Four estimates tested against bounds for the four-state quantum Potts model on two triangles that share a side

The bonds ⟨ij⟩ are 1–2, 1–3, 2–3, 2–4, 3–4. Each site has one of four colours. A bond with equal colours has energy J, and each change of one site's colour has amplitude −h. On which side of the lowest eigenvalue E₀ do the usual estimates from three moments of a state φ fall?
  (a) J = 2; h = 1; φ is built from a configuration of lowest energy
  (b) J = −3; h = 2; φ is spread over all configurations

Bounds are rounded outwards (lower ones down, upper ones up), while estimates and Ritz values are rounded to the nearest. Percentages come from the rounded numbers as printed.

(a) No off-diagonal element is positive, so by Perron–Frobenius some ground state is nonnegative and has every symmetry. Up to the site permutations (1 4) and (2 3), and renaming the colours, the amplitudes (with their weights) are ψ₁ on AAAA (4), ψ₂ on AAAB (24), ψ₃ on AABA (24), ψ₄ on AABB (24), ψ₅ on AABC (96), ψ₆ on ABBA (12), ψ₇ on ABBC (24), ψ₈ on ABCA (24), ψ₉ on ABCD (24). The weight w counts the configurations that share an amplitude. H is symmetric for the squared norm Σ wψ², and ⟨H⟩ = Σ wψ(Hψ)/Σ wψ². On the amplitudes, H acts as
  (Hψ)₁ = 10ψ₁ − 6ψ₂ − 6ψ₃
  (Hψ)₂ = −ψ₁ + 4ψ₂ − 2ψ₄ − 4ψ₅ − ψ₆ − 2ψ₇
  (Hψ)₃ = −ψ₁ + 2ψ₃ − 2ψ₄ − 4ψ₅ − ψ₆ − 2ψ₈
  (Hψ)₄ = −2ψ₂ − 2ψ₃ + 4ψ₄ − 8ψ₅
  (Hψ)₅ = −ψ₂ − ψ₃ − 2ψ₄ − 2ψ₅ − ψ₇ − ψ₈ − 2ψ₉
  (Hψ)₆ = −2ψ₂ − 2ψ₃ + 2ψ₆ − 4ψ₇ − 4ψ₈
  (Hψ)₇ = −2ψ₂ − 4ψ₅ − 2ψ₆ − 2ψ₉
  (Hψ)₈ = −2ψ₃ − 4ψ₅ − 2ψ₆ − 2ψ₈ − 2ψ₉
  (Hψ)₉ = −8ψ₅ − 2ψ₇ − 2ψ₈

φ = (0, 0, 0, 0, 0, 0, 0, 1, 0) has Hφ = (0, 0, −2, 0, −1, −4, 0, −2, −2) and H²φ = (12, 8, 8, 12, 10, 4, 16, 24, 12). Its means of H, H² and H³ are −48/24, 576/24, −3264/24, so its energy is η = −2, with variance σ² = 20 and third central moment κ = −8. In the span of φ and Hφ, the Ritz values are η + y ± √(y² + σ²) with y = κ/(2σ²), here −11/5 ± √(1/25 + 20) ≈ −6.677, 2.277, and φ's squared overlap with the lower state is p = [1 + y/√(y² + σ²)]/2 ≈ 0.478.

For any positive ψ, the lowest level is a weighted average of the entry-by-entry ratios Hψ/ψ, as the overlap of ψ with that nonnegative ground state shows. So the least ratio is a lower bound (Barta), while ⟨H⟩ is an upper bound. ψ = (19, 28, 35, 34, 43, 44, 43, 56, 55) gives Hψ = (−188, −277, −345, −334, −426, −434, −426, −552, −542), with ratios of about −9.89, −9.89, −9.86, −9.82, −9.91, −9.86, −9.91, −9.86, −9.85. The least gives E₀ ≥ −426/43 ≥ −9.9070, and ⟨H⟩ = (−14288 − 186144 − 289800 − 272544 − 1758528 − 229152 − 439632 − 741888 − 715440)/(1444 + 18816 + 29400 + 27744 + 177504 + 23232 + 44376 + 75264 + 72600) ≤ −9.8801.

Hence −9.9070 ≤ E₀ ≤ −9.8801, a gap of 0.27% of the trial energy's depth below the best unsymmetrized configuration (at 0). Numerically (uncertified) E₀ ≈ −9.8802, so the lower bound has over 99% of the slack.

Set against that enclosure, the estimates from φ (with the Ritz values and p unrounded) are
  Weinstein, η − σ: −6.472, above E₀
  Temple, η − σ²/(β − η) with the upper Ritz value for β: −6.677, above E₀
  Davidson, which multiplies the lower Ritz value's gain on η by 2 − p: −9.119, above E₀
  connected moments, η − σ⁴/κ: 48.000, above E₀
Temple's formula has returned the lower Ritz value, an upper bound: it needs a β that is at most the second level. Weinstein's interval η ± σ always holds some level, but here not the lowest.

(b) Now
  (Hψ)₁ = −15ψ₁ − 12ψ₂ − 12ψ₃
  (Hψ)₂ = −2ψ₁ − 13ψ₂ − 4ψ₄ − 8ψ₅ − 2ψ₆ − 4ψ₇
  (Hψ)₃ = −2ψ₁ − 10ψ₃ − 4ψ₄ − 8ψ₅ − 2ψ₆ − 4ψ₈
  (Hψ)₄ = −4ψ₂ − 4ψ₃ − 6ψ₄ − 16ψ₅
  (Hψ)₅ = −2ψ₂ − 2ψ₃ − 4ψ₄ − 11ψ₅ − 2ψ₇ − 2ψ₈ − 4ψ₉
  (Hψ)₆ = −4ψ₂ − 4ψ₃ − 3ψ₆ − 8ψ₇ − 8ψ₈
  (Hψ)₇ = −4ψ₂ − 8ψ₅ − 4ψ₆ − 7ψ₇ − 4ψ₉
  (Hψ)₈ = −4ψ₃ − 8ψ₅ − 4ψ₆ − 4ψ₈ − 4ψ₉
  (Hψ)₉ = −16ψ₅ − 4ψ₇ − 4ψ₈

φ = (1, 1, 1, 1, 1, 1, 1, 1, 1) has Hφ = (−39, −33, −30, −30, −27, −27, −27, −24, −24) and H²φ = (1341, 1005, 864, 864, 741, 741, 741, 636, 636). Its means of H, H² and H³ are −7104/256, 199296/256, −5622912/256, so η = −111/4, with σ² = 135/16 and κ = 3429/32. The Ritz values are −107/5 ± √(16129/400 + 135/16) ≈ −28.383, −14.417, and p ≈ 0.955.

ψ = (60, 38, 30, 29, 24, 25, 25, 20, 20) gives Hψ = (−1716, −1072, −858, −830, −686, −707, −699, −572, −564), with ratios of about −28.6, −28.21, −28.6, −28.62, −28.58, −28.28, −27.96, −28.6, −28.2. The least gives E₀ ≥ −830/29 ≥ −28.6207, and ⟨H⟩ = (−411840 − 977664 − 617760 − 577680 − 1580544 − 212100 − 419400 − 274560 − 270720)/(14400 + 34656 + 21600 + 20184 + 55296 + 7500 + 15000 + 9600 + 9600) ≤ −28.4411.

Hence −28.6207 ≤ E₀ ≤ −28.4411, a gap of 1.3% of the trial energy's depth below the best unsymmetrized configuration (at −15). Numerically E₀ ≈ −28.4440, so the lower bound has 98% of the slack.

Set against that enclosure, the estimates from φ (with the Ritz values and p unrounded) are
  Weinstein: −30.655, below E₀
  Temple: −28.383, above E₀
  Davidson: −28.412, above E₀
  connected moments: −28.414, above E₀